A ladder of bounds on the lowest ¹Σ⁺, ³Σ⁺ and ³Π levels of BLiH⁷⁺ (line with spacings R and 2R, R = 0.8 bohr)

Two electrons move in the continuum around fixed nuclei: B, Li and H lie on a line in that order, with spacings R and 2R, where R = 0.8. In atomic units Ĥ = h₁ + h₂ + 1/r₁₂, with h = −∇²/2 − 5/r_B − 3/r_Li − 1/r_H. Energies omit the nuclear repulsion, 15/0.8 + 3/1.6 + 5/2.4 ≈ 22.708. The point group is C∞v, of whose rotations about the z axis only multiples of 45° are used to sort the states. In each of the sectors ¹Σ⁺ (totally symmetric), ³Σ⁺ and ³Π (transforming like x), the levels are E₀ ≤ E₁ ≤ …, with each multiplet counted once. Enclose E₀.

Bounds are rounded outwards (lower ones and ρ down, upper ones up). Percentage gaps come from the printed numbers.

The simplest bound unites the centres. With the hydrogen-like g_A = −∇²/2 − 9/r_A, h = (5/9)g_B + (1/3)g_Li + (1/9)g_H, so dropping the repulsion and filling each g's shells gives at least −81 for singlets (1s²) and −50.625 for triplets (1s 2s). The states of h below −1.99 are counted by the eigenvalues above 1 of its Birman–Schwinger kernel. Expanding that in 1950 Sturmians, with a bound on the rest, shows that eigenvalue number 30 is at most 0.981, so there are only 29: 9×σ + 6×π + 3×δ + φ. Gaussian orbitals |i⟩ approximate those, and 3×σ + 2×π more allow for correlation. Bounds on their residuals prove h ≥ Σ eᵢ|i⟩⟨i| − 1.99(1 − P), where P projects on all 36. These are the main ones used below, with their radius about the centre of charge, their mean inverse distance from each kind of centre (which shows where they sit) and their e:

orbital | √⟨r²⟩ | ⟨1/r_B⟩ | ⟨1/r_Li⟩ | ⟨1/r_H⟩ | e
1σ | 0.602 | 4.87 | 1.37 | 0.43 | −16.803
2σ | 0.563 | 1.61 | 3.25 | 0.59 | −10.538
1π | 0.931 | 1.41 | 1.18 | 0.46 | −6.646
3σ | 1.31 | 1.33 | 0.85 | 0.41 | −5.706
4σ | 1.3 | 1.00 | 1.10 | 0.94 | −4.929
5σ | 1.5 | 0.94 | 1.15 | 0.52 | −4.446
2π | 1.4 | 0.91 | 0.95 | 0.55 | −4.193
3π | 2.0 | 0.71 | 0.66 | 0.38 | −3.376
4π | 2.2 | 0.56 | 0.57 | 0.62 | −2.620

¹Σ⁺ has 12·13/2 (σ⊗σ) + 8·9/2 (π⊗π) + 3·4/2 (δ⊗δ) + 1·2/2 (φ⊗φ) = 121 configurations. ³Σ⁺ has 12·11/2 (σ⊗σ) + 8·7/2 (π⊗π) + 3·2/2 (δ⊗δ) = 97 configurations. ³Π has 12·8 (σ⊗π) + 8·3 (π⊗δ) + 3·1 (δ⊗φ) = 123 configurations. Without repulsion a configuration has its bare energy, the sum of its e. A state with an electron outside P is only known to lie above −16.803 − 1.99 = −18.793, a ceiling on every bound from these orbitals. Bazley's projection restores part of the repulsion: by Cauchy–Schwarz, 1/r₁₂ is at least the operator that is (Q r₁₂ Q)⁻¹ on a set Q of configurations and 0 elsewhere, so that replacement lowers every level.

Alone in Q, a configuration is lifted by 1/⟨r₁₂⟩, which is less than its true ⟨1/r₁₂⟩, while the others stay at their bare energies. The lowest few are:

sector | configuration | bare | ⟨r₁₂⟩ | bare + 1/⟨r₁₂⟩ | ⟨1/r₁₂⟩
¹Σ⁺ | (1σ)² | −16.803 − 16.803 = −33.606 | 0.4537 | −31.40 | 3.03
¹Σ⁺ | 1σ 2σ | −16.803 − 10.538 = −27.341 | 0.8026 | −26.10 | 1.68
¹Σ⁺ | 1σ 3σ | −16.803 − 5.706 = −22.509 | 1.093 | −21.59 | 1.28
¹Σ⁺ | 1σ 4σ | −16.803 − 4.929 = −21.732 | 1.505 | −21.07 | 0.977
³Σ⁺ | 1σ 2σ | −16.803 − 10.538 = −27.341 | 0.9001 | −26.23 | 1.26
³Σ⁺ | 1σ 3σ | −16.803 − 5.706 = −22.509 | 1.122 | −21.62 | 1.07
³Σ⁺ | 1σ 4σ | −16.803 − 4.929 = −21.732 | 1.520 | −21.07 | 0.840
³Σ⁺ | 1σ 5σ | −16.803 − 4.446 = −21.249 | 1.389 | −20.53 | 0.892
³Π | 1σ 1π | −16.803 − 6.646 = −23.449 | 0.9418 | −22.39 | 1.26
³Π | 1σ 2π | −16.803 − 4.193 = −20.996 | 1.402 | −20.28 | 0.867
³Π | 1σ 3π | −16.803 − 3.376 = −20.179 | 1.847 | −19.64 | 0.674
³Π | 1σ 4π | −16.803 − 2.620 = −19.423 | 2.309 | −18.99 | 0.542

With Q made of all configurations of the lowest orbitals (37 s in all), each sector's first two levels are bounded as follows:

orbitals | size of Q in ¹Σ⁺ | E₀ ≥ | E₁ ≥ | size of Q in ³Σ⁺ | E₀ ≥ | E₁ ≥ | size of Q in ³Π | E₀ ≥ | E₁ ≥
1 | 1 | −31.403 | −27.341 | 0 | −27.341 | −22.509 | 0 | −23.449 | −20.996
2 | 3 | −31.334 | −26.014 | 1 | −26.231 | −22.509 | 0 | −23.449 | −20.996
4 | 4 | −31.325 | −26.012 | 1 | −26.231 | −22.509 | 2 | −22.387 | −20.996
5 | 7 | −31.285 | −26.004 | 3 | −26.216 | −21.732 | 3 | −22.378 | −20.996
7 | 16 | −31.264 | −25.963 | 10 | −26.195 | −21.602 | 5 | −22.377 | −20.996
13 | 22 | −31.259 | −25.961 | 13 | −26.194 | −21.600 | 18 | −22.335 | −20.262
18 | 47 | −31.237 | −25.934 | 34 | −26.180 | −21.573 | 36 | −22.330 | −20.242
29 | 73 | −31.234 | −25.932 | 54 | −26.178 | −21.570 | 75 | −22.320 | −20.229
31 | 94 | −31.114 | −25.833 | 73 | −26.141 | −21.540 | 87 | −22.316 | −20.228
36 | 121 | −31.004 | −25.802 | 97 | −26.121 | −21.515 | 123 | −22.266 | −20.193

For a normalized ψ of K symmetrized correlated Gaussians, λ = ⟨Ĥ⟩ is an upper bound and r = (Ĥ − λ)ψ is the residual. If λ < ρ ≤ E₁, then (Ĥ − E₀)(Ĥ − ρ) ≥ 0, which gives Temple's E₀ ≥ λ − ‖r‖²/(ρ − λ). Even with half its kinetic energy, h is certified to stay above −32. So with T the electrons' kinetic energy and any s > 0, Ĥ + c ≥ (T + s)/2 for c = 64 + s/2. Dividing the product by Ĥ + c discounts the residual's short wavelengths, and gives the weighted bound E₀ ≥ λ − μ(ρ + c)/(ρ − λ) for a certified μ ≥ 2⟨r|(T + s)⁻¹|r⟩. Both norms are rounded up far enough to cover the rounding of λ.

¹Σ⁺ has ρ = −25.802, s = 20 and c = 74:

K | λ | ‖r‖² | μ | Temple's bound | weighted bound | seconds
4 | −30.462 | 200 | 0.469 | −73.4 | −35.313 | 0.1
8 | −30.681 | 105 | 0.126 | −52.3 | −31.926 | 0.3
16 | −30.734 | 49.0 | 0.0253 | −40.67 | −30.982 | 0.6
32 | −30.7453 | 26.1 | 0.00294 | −36.03 | −30.7740 | 1.4
64 | −30.74645 | 9.73 | 0.000248 | −32.72 | −30.74887 | 3.6
128 | −30.746549 | 3.99 | 1.67×10⁻⁵ | −31.554 | −30.746712 | 11
256 | −30.7465547 | 2.44 | 3.34×10⁻⁶ | −31.241 | −30.7465873 | 41

In the last row ρ − λ = 4.9445547, so the weighted bound subtracts 3.34×10⁻⁶·48.198/4.9445547 ≤ 0.0000326.

³Σ⁺ has ρ = −21.515, s = 20 and c = 74:

K | λ | ‖r‖² | μ | Temple's bound | weighted bound | seconds
4 | −25.793 | 160 | 0.450 | −63.2 | −31.314 | 0.1
8 | −26.005 | 105 | 0.152 | −49.4 | −27.782 | 0.2
16 | −26.077 | 68.6 | 0.0409 | −41.2 | −26.548 | 0.5
32 | −26.0947 | 30.0 | 0.00556 | −32.65 | −26.1585 | 1.2
64 | −26.09699 | 9.93 | 0.000488 | −28.27 | −26.10258 | 3.5
128 | −26.097174 | 4.68 | 4.42×10⁻⁵ | −27.12 | −26.097681 | 13
256 | −26.0971891 | 2.21 | 6.54×10⁻⁶ | −26.580 | −26.0972641 | 46

In the last row ρ − λ = 4.5821891, so the weighted bound subtracts 6.54×10⁻⁶·52.485/4.5821891 ≤ 0.0000750.

³Π has ρ = −20.193, s = 20 and c = 74 (its Gaussians also reach ³Φ, which Bazley's bound puts above −18.793):

K | λ | ‖r‖² | μ | Temple's bound | weighted bound | seconds
4 | −22.018 | 124 | 0.284 | −90.0 | −30.392 | 0.3
8 | −22.178 | 77.3 | 0.0964 | −61.2 | −24.792 | 0.7
16 | −22.224 | 44.8 | 0.0222 | −44.3 | −22.813 | 1.4
32 | −22.2350 | 22.2 | 0.00351 | −33.2 | −22.3275 | 3.2
64 | −22.2364 | 10.5 | 0.000580 | −27.38 | −22.2517 | 8.1
128 | −22.23665 | 4.25 | 9.01×10⁻⁵ | −24.32 | −22.23903 | 23
256 | −22.236680 | 2.55 | 3.00×10⁻⁵ | −23.49 | −22.237470 | 71

In the last row ρ − λ = 2.043680, so the weighted bound subtracts 3.00×10⁻⁵·53.807/2.043680 ≤ 0.000790.

Here are the lower bounds together. In brackets is each one's gap to the best upper bound, relative to the ionization energy (the ion's ground energy, from a separate trial function, less this level's upper bound: −16.801 + 30.746 = 13.945 for ¹Σ⁺, −16.801 + 26.097 = 9.296 for ³Σ⁺, −16.801 + 22.236 = 5.435 for ³Π).

method | ¹Σ⁺ | ³Σ⁺ | ³Π
united centres | −81 (360%) | −50.625 (264%) | −50.625 (522%)
bare | −33.606 (21%) | −27.341 (13%) | −23.449 (22%)
Bazley, one configuration | −31.403 (4.7%) | −26.231 (1.4%) | −22.388 (2.8%)
Bazley, 36 orbitals | −31.004 (1.8%) | −26.121 (0.26%) | −22.266 (0.54%)
Temple | −31.241 (3.5%) | −26.580 (5.2%) | −23.49 (23%)
weighted | −30.7465873 (0.00023%) | −26.0972641 (0.00081%) | −22.237470 (0.015%)
E₀ ∈ | [−30.7465873, −30.7465547] | [−26.0972641, −26.0971891] | [−22.237470, −22.236680]

³Σ⁺ − ¹Σ⁺ is in [4.6492906, 4.6493982], and the first row whose bound on ³Σ⁺ proves that order is "bare". ³Π − ¹Σ⁺ is in [8.5090847, 8.5099073], and the first row whose bound on ³Π proves that order is "bare". Adding at least 22.708 for the centres puts ¹Σ⁺ above −8.039, at least 13.933 above separated ground-state B³⁺ + Li³⁺ + H⁺ (at most −(5 − 5/16)² ≤ −21.972, by a screened 1s² trial function). Adding at least 22.708 for the centres puts ³Σ⁺ above −3.390, at least 13.610 above separated ground-state B⁴⁺ + Li²⁺ + H⁺ (−25/2 − 9/2 = −17). The lowest triplet is ³Σ⁺, as the same methods give ³Π ≥ −22.237470, ³Δ ≥ −19.778 and at least −18.793 in every other sector. The last trial functions have these means, which are not bounds (Σ runs over the electrons, and equivalent centres are averaged):

state | kinetic energy | r₁₂ | 1/r₁₂ | Σ1/r_B | Σ1/r_Li | Σ1/r_H
¹Σ⁺ | 21.144 | 0.511 | 2.676 | 9.010 | 2.883 | 0.865
³Σ⁺ | 19.559 | 0.928 | 1.216 | 6.414 | 4.590 | 1.030
³Π | 15.651 | 1.02 | 1.158 | 6.113 | 2.529 | 0.892